Energy bounds for the spin-1 Heisenberg chain with bronze-mean bonds

An infinite chain has spins Sₙ of length 1 (ħ = 1). A bond of type A adds −2 Sₙ·Sₙ₊₁ to H, and one of type B adds Sₙ·Sₙ₊₁. The letters are those of the infinite word that A → AAAB, B → A generates. Bound the ground-state energy per site, e.

Bounds are rounded outwards (lower ones down, upper ones up). Gaps come from the printed bounds.

The word begins AAABAAABAAABAAAABAAABAAA. The letter counts transform by [[3, 1], [1, 0]], with leading eigenvalue (3 + √13)/2, so A and B have frequencies (1 + √13)/6 and (5 − √13)/6. Counting longer words in the substituted ones gives theirs likewise. Share each term equally among the windows of three spins that hold it. H is the sum of the windows' operators, so e is at least the mean of their lowest levels.

bonds | frequency | operator | lowest level
AA | (−2 + √13)/3 | −S₁·S₂ − S₂·S₃ | −2
AB | (5 − √13)/6 | −S₁·S₂ + 0.5 S₂·S₃ | −1.7924
BA | (5 − √13)/6 | 0.5 S₁·S₂ − S₂·S₃ | −1.7924

So e ≥ −1.9036.

On four spins equal shares give −1.8885. Shares may depend on the word, if they still add up along the chain. These optimized and rounded ones do better:

bonds | frequency | operator | lowest level
AAA | (−3 + √13)/2 | −0.5 S₁·S₂ − S₂·S₃ − 0.5 S₃·S₄ | −2
AAB | (5 − √13)/6 | −0.5 S₁·S₂ − 1.5 S₂·S₃ + 0.5 S₃·S₄ | −2.7432
ABA | (5 − √13)/6 | 0 | 0
BAA | (5 − √13)/6 | 0.5 S₁·S₂ − 1.5 S₂·S₃ − 0.5 S₃·S₄ | −2.7432

So e ≥ −1.8807.

On five spins equal shares give −1.8751. These optimized and rounded ones do better:

bonds | frequency | operator | lowest level
AAAA | (−7 + 2√13)/3 | −S₂·S₃ − S₃·S₄ | −2
AAAB | (5 − √13)/6 | 0 | 0
AABA | (5 − √13)/6 | −S₁·S₂ − 1.25 S₂·S₃ + 0.5 S₃·S₄ − 0.75 S₄·S₅ | −3.7177
ABAA | (5 − √13)/6 | −0.75 S₁·S₂ + 0.5 S₂·S₃ − 1.25 S₃·S₄ − S₄·S₅ | −3.7177
BAAA | (5 − √13)/6 | 0 | 0

So e ≥ −1.8688.

From above, cut the chain into blocks in symmetrized ground states, so that cut bonds average to zero. For example, open blocks have ground energies −2.000 for A, −2.000 for B, −6.000 for AAA, −5.507 for AAB and −5.547 for ABA. Optimized cuts give e ≤ −0.999 for blocks of up to 2 spins, −1.426 for 4, −1.563 for 6, −1.640 for 8 and −1.694 for 10. With up to six, the main blocks are AAA (17% of the spins), AABAA (17%) and AAAAB (17%). After 6 substitutions A and B become blocks of 1549 and 469 spins that tile the chain with the frequencies of A and B. On them, matrix-product states of bond dimension 16 have energies of at most −2852.42 and −862.88, so the mean energy over the mean length gives e ≤ −1.841.

In the optimized lower bounds below, each window may pass to the next any operator on their common spins, which can beat the shares printed above. A gap is the distance to −1.841, as a fraction of |e| ≈ 1.841.

spins | words | equal shares | gap | optimized | gap | time
3 | 3 | −1.9036 | 3.4% | −1.9036 | 3.4% | 0.1 s
4 | 4 | −1.8885 | 2.6% | −1.8806 | 2.2% | 0.3 s
5 | 5 | −1.8751 | 1.9% | −1.867 | 1.4% | 0.7 s
6 | 6 | −1.871 | 1.6% | −1.863 | 1.2% | 3 s

Hence −1.863 ≤ e ≤ −1.841. The lower bound comes from the optimized windows of six spins in this table, by a separate certificate that is not printed.